A moment bootstrap for the Kondo lattice model on the dimerized chain at n = 5/6

Spin-½ electrons move on an infinite one-dimensional lattice with sites A and B in each cell. Each site i also has a localized spin ½, labelled i′. Each cell's bonds, with the far end's cell offset in brackets, are of two types:
  α (strong): A–B, with t = 1
  β (weak): B–A(1), with t = 0.3
Each site has two bonds.

  H = −Σ_bonds t T_ij + Σ_sites J_K S_i·S_i′,

with T_ij = Σ_σ (c†_iσ c_jσ + h.c.), n_i = n_i↑ + n_i↓ and S_i the spin at i. Here J_K = 6. There are n = 5/6 electrons per site, or 5/3 per cell, and e is the ground-state energy per site. Which families of operators raise the lower bound on e most?

Bounds on e are rounded outwards (lower ones down, upper ones up). Gaps and percentages come from the rounded bounds.

For any operators O_a, the matrix ⟨O_a† O_b⟩ is positive semidefinite. The expectation values (moments) of a ground state averaged over the symmetries of H obey this. So the least energy of all symmetric moments that do, and that have the given density, is a lower bound, which a sum of squares certifies. Sites are named by position, so B1 is site B of cell 1. The equation of motion
  [c↑(A1), H] = −0.3 c↑(B0) − c↑(B1) + 3(S(A1′)·σ c(A1))↑
suggests which O to try, with σ the Pauli matrices.

Positive density matrices on single bonds, kept throughout, give e ≥ −3.95080. At that optimum the amplitudes g = ⟨c†_i↑ c_j↑⟩ around the unprimed orbital of a site have Σg² = 2 × 0.112² ≈ 0.025, within Pauli's limit ⟨n↑⟩(1 − ⟨n↑⟩) = 0.417 × 0.583 ≈ 0.243. Operators are taken from windows: those of radius 0 to 4, counted in bonds, around the site A0 hold 1, 3, 5, 7 and 9 sites. Taking as O every c_i and c†_i in the largest window gains nothing at this precision. That optimum has Σg² = 2 × 0.112² ≈ 0.025. The orbital is empty, spin up, spin down or doubly occupied with probabilities 0.174, 0.4095, 0.4095 and 0.007, for which Cauchy–Schwarz allows 0.4095(√0.174 + √0.007)² ≈ 0.103. Adding b_iσ = (2n_i,−σ − 1)c_iσ and S_i′ c_i gives −3.93025. With windows of radius 0, 1, 2, 3 and 4 this bound is −3.95080, −3.93204, −3.93031, −3.93027 and −3.93025.

Upper bounds come from trial states. Uncorrelated sites, filled at random so as to minimize just the on-site terms, have energy −3.75. A Fermi sea among frozen local spins in a tripled cell (a net spin of 0.08 per site, densities that differ by up to 0.50 on equivalent sites) gives e ≤ −1.63805. Matrix-product states of bond dimension 16, 40 and 100 give e ≤ −3.91243, −3.91273 and −3.91275, the last with Sᶻ = 1/6 per cell. A gap is the distance from a lower bound to −3.91275, relative to the energy −3.75 + 3.91275 = 0.16275 gained over the uncorrelated sites.

Each round now tries every remaining family and keeps the best. One-site operators fill the window of radius 3, and the others that of radius 2, which has 4 bonds. Here a pair i, j is a bond; a triple i, j, k is any three connected sites; l is two bonds from i; ñ_i = n_i − 1. Adjoints and all spin components are included, and an index may be primed. A ground state also has ⟨[H, O]⟩ = 0, which is tried for number-conserving O of low degree whose equation needs no new moments. Trials above a size limit were skipped. Each entry is the rise of the rounded lower bound, in percent of the distance 0.01750 from −3.93025 to the upper bound, and 0 stands for anything under 0.05.
family | new moments at first | round 1 | round 2 | round 3 | round 4 | round 5 | round 6
{n_i, n_i², S_i S_i′, S_i, c†_i c_j} | 152 | 7.0 | 0.2 | 0.1 | 0 | 0.1 | 0.3
{c_i c_i, c_i c_j} | 23 | 0 | 0 | 0 | 0 | 0 | 0.1
ñ_i c_j | 74 | 35.3 | 8.4 | 2.3 | kept | kept | kept
S_i c_j | 253 | 64.9 | kept | kept | kept | kept | kept
c†_i c_j c_j | 73 | 14.1 | 5.5 | 1.4 | 1.3 | not tried | not tried
S_i b_j | 253 | 58.2 | 9.8 | kept | kept | kept | kept
c†_i c_j c_k | 256 | 0.1 | 5.1 | 1.8 | 1.5 | kept | kept
ñ_i ñ_j c_k | 171 | 0 | 0 | 0.2 | 0.1 | not tried | not tried
c_i c_l | 8 | 0 | 0 | 0 | 0 | 0 | 0
ñ_i c_l | 71 | 0.1 | 0 | 0 | 0.3 | 0.2 | 0.2
S_i c_l | 219 | 2.6 | 8.2 | 1.5 | 1.4 | not tried | not tried
⟨[H, O]⟩ = 0 | 0 | 8.7 | 0.6 | 0.1 | 0.2 | 0.6 | kept
Once S_i c_j is in, the gain from S_i c_l grows from 2.6% to 8.2%. Once S_i c_j is in, the gain from c†_i c_j c_k grows from 0.1% to 5.1%. Most of what S_i b_j offered in round 1 is also supplied by S_i c_j. Most of what ñ_i c_j offered in round 1 is also supplied by S_i c_j.

In the ladder each row adds to those above it. The last columns are some uncertified means at one optimum. Sums and limits use their unrounded values.
added | moments | largest matrix | seconds for this solve alone | lower bound | gap | S_i·S_i′ | T_ij on α | T_ij on β | Σg² | its Cauchy–Schwarz limit
bonds only | 69 | 10 | <0.1 | −3.95080 | 23% | −0.610 | 0.447 | 0.447 | 0.025 | 0.103
c_i | 79 | 10 | <0.1 | −3.95080 | 23% | −0.610 | 0.447 | 0.447 | 0.025 | 0.103
{b_i, S_i′ c_i} | 151 | 27 | <0.1 | −3.93025 | 11% | −0.614 | 0.400 | 0.318 | 0.016 | 0.092
S_i c_j | 404 | 43 | 0.2 | −3.91890 | 3.8% | −0.615 | 0.384 | 0.240 | 0.013 | 0.094
S_i b_j | 791 | 59 | 0.9 | −3.91719 | 2.7% | −0.615 | 0.382 | 0.229 | 0.012 | 0.095
ñ_i c_j | 941 | 67 | 1 | −3.91678 | 2.5% | −0.615 | 0.380 | 0.227 | 0.012 | 0.095
c†_i c_j c_k | 1440 | 85 | 4 | −3.91651 | 2.3% | −0.616 | 0.380 | 0.224 | 0.012 | 0.095
⟨[H, O]⟩ = 0 | 1440 | 85 | 3 | −3.91640 | 2.2% | −0.616 | 0.378 | 0.218 | 0.012 | 0.094
{n_i, n_i², S_i S_i′, S_i, c†_i c_j} | 1554 | 85 | 4 | −3.91635 | 2.2% | −0.616 | 0.378 | 0.218 | 0.012 | 0.094

From the bound −3.91635 after round 6, leaving out {b_i, S_i′ c_i} costs 0.00462; c_i costs 0.00179; S_i c_j costs 0.00169; S_i b_j costs 0.00042; c†_i c_j c_k costs 0.00040; ñ_i c_j costs 0.00031; ⟨[H, O]⟩ = 0 costs 0.00015; {n_i, n_i², S_i S_i′, S_i, c†_i c_j} costs 0.00005.

The gap 0.00360 of the best bound splits among the terms of H by the difference of their uncertified means:
term | coefficient per site | mean in the bound | in the best trial state | part of the gap
S_i·S_i′ | 6 | −0.61577 | −0.61571 | 0.0004
T_ij on α bonds | −0.5 | 0.37814 | 0.37713 | 0.0005
T_ij on β bonds | −0.15 | 0.21755 | 0.19968 | 0.0027

Result: −3.91635 ≤ e ≤ −3.91275, a gap of 2.2%.